Testing whether energies add for a particle on the 4-sphere

(a) A particle on the unit 4-sphere has H = −∇² + V with V = cos²θ + 6 cos⁴θ (ħ²/2m = 1), where θ is the angle from a pole. E₀ is its lowest energy. The ground state has no node, so work among functions of θ alone. Here ∇²ψ = ψ″ + 3ψ′ cot θ, with weight sin³θ. With c = cos θ ∈ [−1, 1], V = 6c⁴ + c². Let e₁ and e₂ be the corresponding energies with V replaced by V₁ = c² and by V₂ = 6c⁴. Prove or refute the claim E₀ ≥ e₁ + e₂.
(b) As in (a), with V = 10 cos²θ + 6 cos⁴θ (which becomes 6c⁴ + 10c²), V₁ = 6c⁴ and V₂ = 10c².

Bounds are rounded outwards (lower ones down, upper ones up). Percentages and bounds on e₁ + e₂ come from the rounded numbers as printed.

(a) Adding the two Hamiltonians counts the kinetic energy twice, so the claim is not automatic. For real W(θ), integrating ‖ψ′ + Wψ‖² by parts gives H = A†A + U, with A = d/dθ + W and U = V + div W − W², where div W = W′ + 3W cot θ. As A†A ≥ 0, H ≥ inf U, and a number lies under U if the difference can be written with no negative term.

For V₁. With W = ac sin θ, U = a²c⁴ + (−a² + 5a + 1)c² − a, and inf U is largest near a = −0.195. For W = −(c/5) sin θ,
  div W = 1/5 − c² and W² = c²/25 − c⁴/25
  U = c⁴/25 − c²/25 + 1/5
  U − 19/100 = c⁴/25 − c²/25 + 1/100 = (1/25)(c² − 1/2)² ≥ 0
so e₁ ≥ 19/100 = 0.19.

For V₂. With W = (bc³ + ac) sin θ, U = b²c⁸ + (2ab − b²)c⁶ + (a² − 2ab + 7b + 6)c⁴ + (−a² + 5a − 3b)c² − a, and inf U is largest near a = −0.441 and b = −0.827. For W = (−41c³/50 − 11c/25) sin θ,
  div W = −287c⁴/50 + 13c²/50 + 11/25 and W² = −1681c⁸/2500 − 123c⁶/2500 + 66c⁴/125 + 121c²/625
  U = 1681c⁸/2500 + 123c⁶/2500 − 67c⁴/250 + 83c²/1250 + 11/25
  U − 11/25 = c²(c² − 1/3)²(1681c²/2500 + 3731/7500) + c²(751/67500 − 83c²/7500) ≥ 0
so e₂ ≥ 11/25 = 0.44.

For V. Take ψ = 1 − 2c²/5, so that ψ′ = (4c/5) sin θ. Averaging over the normalized measure, ⟨cⁿ⁺²⟩/⟨cⁿ⟩ = (n + 1)/(n + 5) and odd moments vanish, so ⟨c²⟩ = 1/5, ⟨c⁴⟩ = 3/35, ⟨c⁶⟩ = 1/21 and ⟨c⁸⟩ = 1/33. Then
  norm = ⟨4c⁴/25 − 4c²/5 + 1⟩ = 12/875 − 4/25 + 1 = 747/875
  kinetic = ⟨−16c⁴/25 + 16c²/25⟩ = −48/875 + 16/125 = 64/875
  potential = ⟨24c⁸/25 − 116c⁶/25 + 26c⁴/5 + c²⟩ = 8/275 − 116/525 + 78/175 + 1/5 = 2621/5775
and E₀ ≤ (64/875 + 2621/5775)/(747/875) = 15217/24651 < 0.618.

So E₀ ≤ 0.618 < 0.630 ≤ e₁ + e₂, and the claim is false. Numerically (uncertified) e₁ ≈ 0.1955, e₂ ≈ 0.4491 and E₀ ≈ 0.6163, so the sum is off by 4.6% of the zero-point energy.

(b) For V₁. With W = (bc³ + ac) sin θ, U = b²c⁸ + (2ab − b²)c⁶ + (a² − 2ab + 7b + 6)c⁴ + (−a² + 5a − 3b)c² − a, and inf U is largest near a = −0.441 and b = −0.827. For W = (−13c³/16 − 7c/16) sin θ,
  div W = −91c⁴/16 + c²/4 + 7/16 and W² = −169c⁸/256 − 13c⁶/256 + 133c⁴/256 + 49c²/256
  U = 169c⁸/256 + 13c⁶/256 − 53c⁴/256 + 15c²/256 + 7/16
  U − 7/16 = c²(c² − 1/3)²(169c²/256 + 377/768) + 3c⁴/64 + 7c²/1728 ≥ 0
so e₁ ≥ 7/16 > 0.437.

For V₂. With W = ac sin θ, U = a²c⁴ + (−a² + 5a + 10)c² − a, and inf U is largest near a = −1.61. For W = −(8c/5) sin θ,
  div W = 8/5 − 8c² and W² = 64c²/25 − 64c⁴/25
  U = 64c⁴/25 − 14c²/25 + 8/5
  U − 2511/1600 = 64c⁴/25 − 14c²/25 + 49/1600 = (64/25)(c² − 7/64)² ≥ 0
so e₂ ≥ 2511/1600 > 1.569.

For V. Take ψ = 1 − 3c²/4, so that ψ′ = (3c/2) sin θ. Averaging over the normalized measure, ⟨cⁿ⁺²⟩/⟨cⁿ⟩ = (n + 1)/(n + 5) and odd moments vanish, so ⟨c²⟩ = 1/5, ⟨c⁴⟩ = 3/35, ⟨c⁶⟩ = 1/21 and ⟨c⁸⟩ = 1/33. Then
  norm = ⟨9c⁴/16 − 3c²/2 + 1⟩ = 27/560 − 3/10 + 1 = 419/560
  kinetic = ⟨−9c⁴/4 + 9c²/4⟩ = −27/140 + 9/20 = 9/35
  potential = ⟨27c⁸/8 − 27c⁶/8 − 9c⁴ + 10c²⟩ = 9/88 − 9/56 − 27/35 + 2 = 901/770
and E₀ ≤ (9/35 + 901/770)/(419/560) = 8792/4609 < 1.908.

So E₀ ≤ 1.908 < 2.006 ≤ e₁ + e₂, and the claim is false. Numerically (uncertified) e₁ ≈ 0.4491, e₂ ≈ 1.6439 and E₀ ≈ 1.8980, so the sum is off by 10% of the zero-point energy.